Effective mass along ∇y from the ground state's density, in a centred rectangular lattice with plane group cm

In the infinite continuum, H = −∇² + (∇²√ρ)/√ρ has ground state √ρ, where

ρ = 1 + 0.4 C₁ + 0.6 C₂
C₁ = cos x cos y
C₂ = cos x sin 3y

The coordinates are the phases of the reciprocal basis vectors, in which ∇² = ∂x² + 0.5∂y². For small k along ∇y the lowest band is φ|k|². Bound φ = m/m*, which is also a mean-field condensate's superfluid fraction at this density.

Bounds are rounded outwards (lower ones down, upper ones up). Percentages come from the printed numbers.

For periodic u, the state √ρ exp(iκ(y + u)) has energy κ²J, where J = ⟨ρ|∇(y + u)|²⟩ is a mean over the cell. The best u is exact to order κ², so φ = min J/0.5. Subdividing the cell proves 0.05 ≤ ρ ≤ 1.95, so φ ≥ 0.05. By Cauchy–Schwarz, any conserved current also gives a lower bound. A uniform one gives φ ≥ 1/⟨1/ρ⟩ ≥ 0.76, and straight streamlines (Leggett) the mean of each line's harmonic mean, φ ≥ 0.80. At fixed y, ρ averages to 1, so no u(y) improves on φ ≤ 1.

Any u has a residual r = ∇·ρ∇(y + u), and correcting it would lower J by exactly ⟨r (−∇·ρ∇)⁻¹ r⟩. Replacing ρ there by its extremes puts the minimum between J − R/0.05 and J − R/1.95, where R = ⟨r (−∇²)⁻¹ r⟩. These ten waves are needed, with −∇²f = tf:

wave | t | mean square
f₁ = cos x sin y | 1.5 | 1/4
f₂ = cos x cos 3y | 5.5 | 1/4
f₃ = cos 2y | 2 | 1/2
f₄ = sin 2y | 2 | 1/2
f₅ = cos 2x cos 2y | 6 | 1/4
f₆ = cos 2x sin 2y | 6 | 1/4
f₇ = cos 4y | 8 | 1/2
f₈ = cos 2x cos 4y | 12 | 1/4
f₉ = sin 6y | 18 | 1/2
f₁₀ = cos 2x sin 6y | 22 | 1/4

∇y·∇C₁ = −0.5 f₁ and ∇y·∇C₂ = 1.5 f₂. So u = 0 has r = −0.2 f₁ + 0.9 f₂ and R = 0.2²×(1/4)/1.5 + 0.9²×(1/4)/5.5 ≈ 0.04348, giving −0.74 ≤ φ ≤ 0.96, which gains nothing from below. Next vary u in f₁ and f₂.

−∇·(C₁∇f₁) = (1/4) f₄ + (3/4) f₆
−∇·(C₂∇f₁) = −(1/4) f₃ + (1/4) f₅ − (1/2) f₇ − f₈
−∇·(C₁∇f₂) = (3/4) f₃ + (5/4) f₅ + (3/2) f₇ + 2 f₈
−∇·(C₂∇f₂) = (9/4) f₉ + (11/4) f₁₀

With coefficients c₁ and c₂, J = 0.5 + 0.1 c₁ − 0.45 c₂ + 0.375 c₁² + 1.375 c₂². Near its minimum, u = −0.13 f₁ + 0.16 f₂ has J ≈ 0.457 and
r = −0.005 f₁ + 0.02 f₂ − 0.0675 f₃ + 0.013 f₄ − 0.0605 f₅ + 0.039 f₆ − 0.135 f₇ − 0.206 f₈ − 0.216 f₉ − 0.264 f₁₀.
Then R ≈ 0.00553 (its largest parts being 23% from f₉, 21% from f₇ and 21% from f₃), so 0.69 ≤ φ ≤ 0.91. The best u has the symmetry of ∇y·∇ρ, and all such waves up to a cutoff give:

symmetrized waves in u | J/0.5 ≤ | φ ≥ | φ ≤ | width/(1 − φ) | time
7 with t ≤ 5.5 | 0.92 | 0.71 | 0.91 | 188% | 1 ms
19 with t ≤ 13.5 | 0.91 | 0.78 | 0.91 | 122% | 0.9 ms
45 with t ≤ 36 | 0.897 | 0.875 | 0.896 | 20% | 1 ms
102 with t ≤ 85.5 | 0.8941 | 0.8911 | 0.8941 | 2.8% | 2 ms
226 with t ≤ 194 | 0.89372 | 0.89333 | 0.89371 | 0.36% | 4 ms
443 with t ≤ 388 | 0.893661 | 0.893624 | 0.893660 | 0.034% | 9 ms

So 1.118993 ≤ m*/m ≤ 1.119039. Second order in ρ − 1 gives 1 − 0.04348/0.5, which is provably too high, by about 18% of 1 − φ. Along ∇x, φ lies in [0.952, 0.953], so that direction is lighter.

Changing the modulation gives:

ρ | second order | certified φ
1 + 0.2 C₁ + 0.3 C₂ | 0.978 | [0.977, 0.978]
1 + 0.6 C₂ | 0.926 | [0.921, 0.922]
1 + 0.4 C₁ | 0.987 | [0.986, 0.987]